Zero-point energy of ²⁰²Hg¹⁶O⁺ from local energies

The ²Π state of ²⁰²Hg¹⁶O⁺, not rotating and with electron spin ignored, is modelled in cm⁻¹ on the whole line by

H = −9.566 d²/dx² + V, V = 6390y² + 1600y³ + 300y⁴, y = 1 − e⁻ˣ < 1.

Here x = 2.9(r − 1.998) for a bond length r in Å, and the reduced mass 14.821 u gives the kinetic coefficient K = 9.566. V was fitted to B3LYP/def2-TZVPP energies from 1.77 to 2.44 Å (rms error 20 cm⁻¹ about its unrounded minimum) and made to keep a single well outside that range; the rounded numbers define H.

Enclose the lowest eigenvalue E₀, and test the spectroscopic formulas for ²⁰²Hg¹⁶O⁺ against it. All claims are about this model, not about experiment.

Bounds, including any figure marked "at least", are rounded outwards (lower ones down, upper ones up). Slacks and percentages come from the printed numbers.

Expanding, V = 6390(x² − 0.7496x³ + 0.2547x⁴ + …). Perturbation theory then gives levels Y₀₀ + ωₑ(v + ½) − ωₑxₑ(v + ½)², with ωₑ = 2√(9.566·6390) = 494.47645, ωₑxₑ = 6.42400 and Dunham's constant Y₀₀ = −0.26218.

A Morse curve D(y − η)² has levels (2v + 1)√(KD)(1 − η) − K(v + ½)². With D = 4291 and η = −0.0107, V minus that curve is about −0.4913 − 91.83y + 2099y² + 1600y³ + 300y⁴, which is at least −1.48 (lowest at y = 0.021). So

E₀ ≥ √(9.566·4291)·1.0107 − 9.566/4 − 1.48 ≥ 200.8.

For A = d/dx + W(y), H = K A†A + U with U = V − KW² + K(1 − y)dW/dy, so E₀ ≥ min U. A linear W repeats the Morse comparison. A term wy² in W would cancel the 1600y³ at w ≈ 3.24, and keeps U bounded below for |w| < √(300/9.566) = 5.60. Take

W = −0.3744 + 25.784y + 3.233y²,
U ≈ 245.309 − 0.1047y − 8.313y² + 5.163y³ + 200y⁴.

U has minima 245.221 at y = −0.151 and 245.222 at y = 0.138, so E₀ ≥ 245.22. That removes 99.7% of the Morse bound's slack. It is still 0.15 under the best upper bound below, 245.374548. In an uncertified grid solution the discarded K⟨A†A⟩ accounts for 0.00031 cm⁻¹, and the rest is the mean of U above the bound.

From above, take φ = exp(−25.49x − 25.8e⁻ˣ). Integrating by parts, 51.6⟨yⁿ⁺¹⟩ = (0.62 − n)⟨yⁿ⟩ + n⟨yⁿ⁻¹⟩, so ⟨y⟩ = 0.01202, ⟨y²⟩ = 0.01929136, ⟨y³⟩ = −5.02×10⁻⁵ and ⟨y⁴⟩ = 0.001124. The kinetic energy is 9.566·25.49/2, and

E₀ ≤ ⟨H⟩ ≈ 121.9187 + 123.2718 − 0.0803 + 0.3372, at most 245.448.

The local energy Hφ/φ ≈ 245.88 − 93.79y + 22.49y² + 1600y³ + 300y⁴ has variance σ² = 110.39. Also V ≥ 4360(y + 0.032)² − 14, which puts E₁ above 596.7. Temple's inequality, E₀ ≥ ⟨H⟩ − σ²/(E₁ − ⟨H⟩), then lowers ⟨H⟩ by 110.39/(596.7 − 245.448) ≈ 0.3143, to E₀ ≥ 245.133.

Now multiply φ by a polynomial F(y). Any positive ψ gives Barta's bound E₀ ≥ min Hψ/ψ, which is the factorization with W = −ψ′/ψ; a linear program chooses F for it. Temple's bound uses the F of lowest energy (Ritz's). Each slack is the distance below 245.374548, relative to the anharmonic shift |E₀ − ωₑ/2| = 1.86.

degree ≤ | Barta | slack | Temple | slack | Ritz (upper) | time
0 | −24621.2 | 1340000% | 245.133 | 13% | 245.448 | 300 ms
2 | −14316.7 | 783000% | 245.16 | 12% | 245.444 | 300 ms
4 | −6944.4 | 387000% | 245.3719 | 0.14% | 245.37493 | 500 ms
6 | −2342.9 | 139000% | 245.374536 | 0.00065% | 245.374550 | 800 ms
8 | 121.0 | 6690% | 245.374546 | 0.00011% | 245.374548 | 1.1 s

Barta's certificate for degree ≤ 6 is F = 1 + 4.536y + 8.718y² + 8.7094y³ + 4.7368y⁴ + 1.328y⁵ + 0.1513y⁶. Its local energy dips to −2342.86 at y = −3.867, −2288.13 at y = −2.193, −2242.90 at y = −1.256 and −2290.45 at y = −0.544, while φ has an rms width of 0.14 in y. Sturm's theorem shows that neither F nor (H + 2342.9)(Fφ)/φ has a root with y ≤ 1.

No Barta bound in the table passes Temple's for φ alone. For ²⁰²Hg¹⁶O⁺ the best enclosure is 245.374546 ≤ E₀ ≤ 245.374548 cm⁻¹. Hence ωₑ/2 = 247.24 is too high by at least 1.8, ωₑ/2 − ωₑxₑ/4 = 245.632 is too high by at least 0.25 and ωₑ/2 − ωₑxₑ/4 + Y₀₀ = 245.37005 is too low by at least 0.0044.

Gaps and ratios use the printed bounds unless stated. Intermediate decimals and uncertified values are each rounded from full precision, but the tested formulas use the printed constants. The final lower bound is the table's at degree 8, and the worked certificates are lower rungs.